Exactly solvable pieces for the SU(3) Heisenberg model on the J₁–J₂–J₃ square lattice, J = (1, 1/2, 2/3)

SU(3) spins, each with three colours, sit on the infinite J₁–J₂–J₃ square lattice. Its 2D cell has one site (A), and A(1,0) is A shifted by (1,0) cells. Each cell's six bonds form three symmetry classes:
class 1, J₁ = 1: A–A(1,0), A–A(0,1) (first neighbours, making a connected net)
class 2, J₂ = 1/2: A–A(1,1), A–A(1,−1) (second neighbours, making separate nets)
class 3, J₃ = 2/3: A–A(2,0), A–A(0,2) (third neighbours, making separate nets)
H = Σ J Pᵢⱼ counts each bond once, and Pᵢⱼ swaps two sites' colours. Bound the ground-state energy per site, e.

Decimal bounds are rounded outwards (lower ones down, upper ones up). Gaps and percentages come from the printed numbers.

Let pₖ be the mean of ⟨P⟩ over class k. The classes have 2, 2 and 2 bonds per site, so e = 2p₁ + p₂ + (4/3)p₃. An operator inequality on a small piece, averaged over its symmetry copies, constrains p₁, p₂ and p₃ in any state. Minimizing e under such constraints gives a lower bound. A piece's sites are numbered as listed. The sum C of all swaps within a set equals Σ (column − row) over the boxes of its Young diagram, which has at most three rows, and subsets' diagrams combine by the Littlewood–Richardson rule. Diagrams are given by row lengths, in the order of the C terms.

Single bonds allow −1 ≤ p₁, p₂, p₃ ≤ 1, so e ≥ −13/3, with the optimum p = (−1, −1, −1).

Stars.
(a) On the eight-arm star {A, A(1,0), A(−1,0), A(0,1), A(0,−1), A(2,0), A(−2,0), A(0,2), A(0,−2)}, P₁₂+P₁₃+P₁₄+P₁₅+P₁₆+P₁₇+P₁₈+P₁₉ = C(1…9) − C(2…9) has minimum −2, at [4,4,1] [4,4] (C = 6, 8), [5,3,1] [5,3] (C = 8, 10), [6,2,1] [6,2] (C = 12, 14) and others, and next −1. Its bonds 1–2, 1–3, 1–4, 1–5 (class 1) and 1–6, 1–7, 1–8, 1–9 (class 3) give 4p₁ + 4p₃ ≥ −2, which the last optimum's −8 violates.
(b) The eight-arm star {A, A(1,0), A(−1,0), A(0,1), A(0,−1), A(1,1), A(1,−1), A(−1,1), A(−1,−1)} has the levels of (a). Its bonds 1–2, 1–3, 1–4, 1–5 (class 1) and 1–6, 1–7, 1–8, 1–9 (class 2) give 4p₁ + 4p₂ ≥ −2, which the last optimum's −8 violates.
(c) On the twelve-arm star {A, A(1,0), A(−1,0), A(0,1), A(0,−1), A(2,0), A(−2,0), A(1,1), A(1,−1), A(−1,1), A(−1,−1), A(0,2), A(0,−2)}, P₁₂+P₁₃+P₁₄+P₁₅+P₁₆+P₁₇+P₁₈+P₁₉+P₁,₁₀+P₁,₁₁+P₁,₁₂+P₁,₁₃ = C(1…13) − C(2…13) has minimum −2, at [6,6,1] [6,6] (C = 22, 24), [7,5,1] [7,5] (C = 24, 26), [8,4,1] [8,4] (C = 28, 30) and others, and next −1. Its four class-1, four class-2 and four class-3 bonds give 4p₁ + 4p₂ + 4p₃ ≥ −2, which the last optimum's −12 violates.
By (a), (b) and (c), e = (1/4)(4p₁ + 4p₃) + (1/6)(4p₁ + 4p₂) + (1/12)(4p₁ + 4p₂ + 4p₃) ≥ −1/2 − 1/3 − 1/6 = −1, now at p = (−1/2, 0, 0).

Simplices gain nothing, as p = (−1/2, 0, 0) still satisfies all 5 inequalities kept for these pieces, which aren't listed here.

Complete multipartite pieces.
(d) On the complete multipartite graph of 1 + 1 + 6 sites {A, A(1,0), A(−1,0), A(0,1), A(0,−1), A(2,0), A(1,1), A(1,−1)}, the sum of the 13 swaps = C(1…8) − C(3…8) has minimum −3, at [3,3,2] [3,3] (C = 0, 3), [4,2,2] [4,2] (C = 2, 5) and [6,1,1] [6] (C = 12, 15), and next −2. Its seven class-1, four class-2 and two class-3 bonds give 7p₁ + 4p₂ + 2p₃ ≥ −3, which the last optimum's −7/2 violates.
By (a), (c) and (d), e = (3/20)(4p₁ + 4p₃) + (7/60)(4p₁ + 4p₂ + 4p₃) + (2/15)(7p₁ + 4p₂ + 2p₃) ≥ −3/10 − 7/30 − 2/5 = −14/15, now at p = (−2/5, 0, −1/10).

Pieces with weighted inner bonds.
(e) On the 8-site piece {A, A(1,0), A(−1,0), A(0,1), A(0,−1), A(2,0), A(1,1), A(1,−1)}, 6P₁₂ + 3(P₁₃+P₁₄+P₁₅+P₁₆+P₁₇+P₁₈+P₂₃+P₂₄+P₂₅+P₂₆+P₂₇+P₂₈) + P₃₄+P₃₅+P₆₇+P₆₈ = 3C(1…8) − 3C(3…8) + C(6…8) − C(7,8) + C(3…5) − C(4,5) + 3C(1,2) has minimum −8, at [4,2,2] [4,1,1] [2,1] [2] [2,1] [2] [1,1] (C = 2, 3, 0, 1, 0, 1, −1), [4,3,1] [4,2] [2,1] [2] [2,1] [2] [1,1] (C = 4, 5, 0, 1, 0, 1, −1), [5,2,1] [5,1] [3] [2] [2,1] [2] [1,1] (C = 7, 9, 3, 1, 0, 1, −1) and others, and next −6. Its seven class-1, eight class-2 and two class-3 bonds, counted with their weights, give 24p₁ + 16p₂ + 6p₃ ≥ −8, which the last optimum's −51/5 violates.
By (a), (c) and (e), e = (19/108)(4p₁ + 4p₃) + (11/108)(4p₁ + 4p₂ + 4p₃) + (1/27)(24p₁ + 16p₂ + 6p₃) ≥ −19/54 − 11/54 − 8/27 = −23/27, now at p = (−5/18, 0, −2/9).

Trial states give upper bounds.
A group of n sites, antisymmetrized in n colours, has P = −1 inside. Between groups of n and m sites with s colours in common, ⟨P⟩ = s/(nm).
Colour {A, A(0,−1)} with 1,2 and {A(0,1)} with 3, and repeat by (1,1) and (1,−2). Then p₁ = (−1 + 4 × 0 + 1/2)/6 = −1/12, p₂ = (2 × 0 + 3 × 1/2 + 1)/6 = 5/12 and p₃ = (4 × 0 + 2 × 1/2)/6 = 1/6, so e ≤ 17/36 < 0.4723.
Colour {A, A(0,1), A(0,−1)} with 1,2,3, and repeat by (1,1) and (1,−2). Then p₁ = (2 × (−1) + 4 × 1/3)/6 = −1/9, p₂ = 1/3 and p₃ = (−1 + 5 × 1/3)/6 = 1/9, so e ≤ 7/27 < 0.2593.
Random colours have e = 13/9, and the second state gains 32/27 on that.

Each row keeps the pieces above it, except in the last column. Gaps run from the exact fractions above to the 7/27 of the second state, relative to that gain.
pieces added | inequalities kept for these pieces (the strongest for each left side) | e ≥ | gap | e ≥ from these and single bonds
single bonds | 6 | −4.3334 | 388% | −4.3334
stars | 22 | −1.0000 | 106% | −1.0000
simplices | 5 | −1.0000 | 106% | −2.3334
complete multipartite pieces | 23 | −0.9334 | 101% | −1.2917
pieces with weighted inner bonds | 423 | −0.8519 | 94% | −1.2073
The last column also rests on:
  4p₁ + 2p₂ ≥ −2, from equal weights on the tetrahedron {A, A(1,0), A(0,−1), A(1,−1)}
  2p₁ + 2p₃ ≥ −2, from equal weights on the square {A, A(1,0), A(−1,0), A(2,0)} (opposite corners first)
  4p₃ ≥ −2, from equal weights on the square {A, A(2,2), A(2,0), A(0,2)} (opposite corners first)
  4p₁ + 4p₃ ≥ −4, from weights 2 (3–4, 3–5) and 1 (1–2, 1–3, 1–4, 1–5) on the 5-site piece {A, A(0,2), A(1,0), A(−1,0), A(2,0)}
  16p₁ + 8p₂ + 6p₃ ≥ −6, from weights 4 (1–2), 2 (1–3, 1–4, 1–5, 1–6, 1–7, 1–8, 2–3, 2–4, 2–5, 2–6, 2–7, 2–8) and 1 (5–6, 7–8) on the 8-site piece {A, A(1,0), A(−1,0), A(2,0), A(0,1), A(0,−1), A(1,1), A(1,−1)}
  16p₁ + 18p₂ + 12p₃ ≥ −8, from weights 6 (1–2), 3 (1–3, 1–4, 1–5, 1–6, 1–7, 1–8, 2–3, 2–4, 2–5, 2–6, 2–7, 2–8) and 1 (3–4, 3–5, 6–7, 6–8) on the 8-site piece {A, A(1,1), A(1,0), A(2,0), A(1,−1), A(0,1), A(−1,1), A(0,2)}
  for simplices, e = (4/3)p₃ + (1/2)(4p₁ + 2p₂) ≥ −4/3 − 1 = −7/3
  for complete multipartite pieces, e = (1/8)(2p₁ + 2p₃) + (7/48)(4p₃) + (1/4)(7p₁ + 4p₂ + 2p₃) ≥ −1/4 − 7/24 − 3/4 = −31/24
  for pieces with weighted inner bonds, e = (35/222)(4p₁ + 4p₃) + (2/37)(16p₁ + 8p₂ + 6p₃) + (7/222)(16p₁ + 18p₂ + 12p₃) ≥ −70/111 − 12/37 − 28/111 = −134/111
Of the inequalities kept in all rows together, 462 aren't printed above, as no bound in the table needs them.

So −0.8519 ≤ e ≤ 0.2593. The second state leaves slack 2 in (a), 10/3 in (c) and 34/3 in (e). Multiplied by 19/108, 11/108 and 1/27, that is 32%, 31% and 38% of the gap of 10/9 (101% in all, owing to rounding).

With unweighted pieces alone, the bound depends on the number of colours as follows:
colours | inequalities that decide | e ≥
2 | 4p₃ ≥ −1 (four-arm star); 2p₁ + p₃ ≥ 0 (triangle); 4p₁ + 4p₂ + 2p₃ ≥ 2 (5-site simplex) | 5/12
3 | 4p₁ + 4p₃ ≥ −2 (eight-arm star); 4p₁ + 4p₂ + 4p₃ ≥ −2 (twelve-arm star); 7p₁ + 4p₂ + 2p₃ ≥ −3 (complete multipartite graph of 1 + 1 + 6 sites) | −14/15
4 | 4p₁ + 4p₃ ≥ −3 (eight-arm star); 4p₁ + 4p₂ + 4p₃ ≥ −3 (twelve-arm star); 7p₁ + 4p₂ + 2p₃ ≥ −5 (complete multipartite graph of 1 + 1 + 6 sites) | −22/15
5 | 4p₁ + 4p₃ ≥ −4 (eight-arm star); 4p₁ + 4p₂ ≥ −4 (eight-arm star); 4p₁ + 4p₂ + 4p₃ ≥ −4 (twelve-arm star) | −2
6 | p₁ ≥ −1 (bond); 4p₁ + 4p₃ ≥ −5 (eight-arm star); 4p₁ + 4p₂ + 4p₃ ≥ −5 (twelve-arm star) | −7/3
8 | p₁ ≥ −1 (bond); 4p₁ + 4p₃ ≥ −7 (eight-arm star); 4p₁ + 4p₂ + 4p₃ ≥ −7 (twelve-arm star) | −3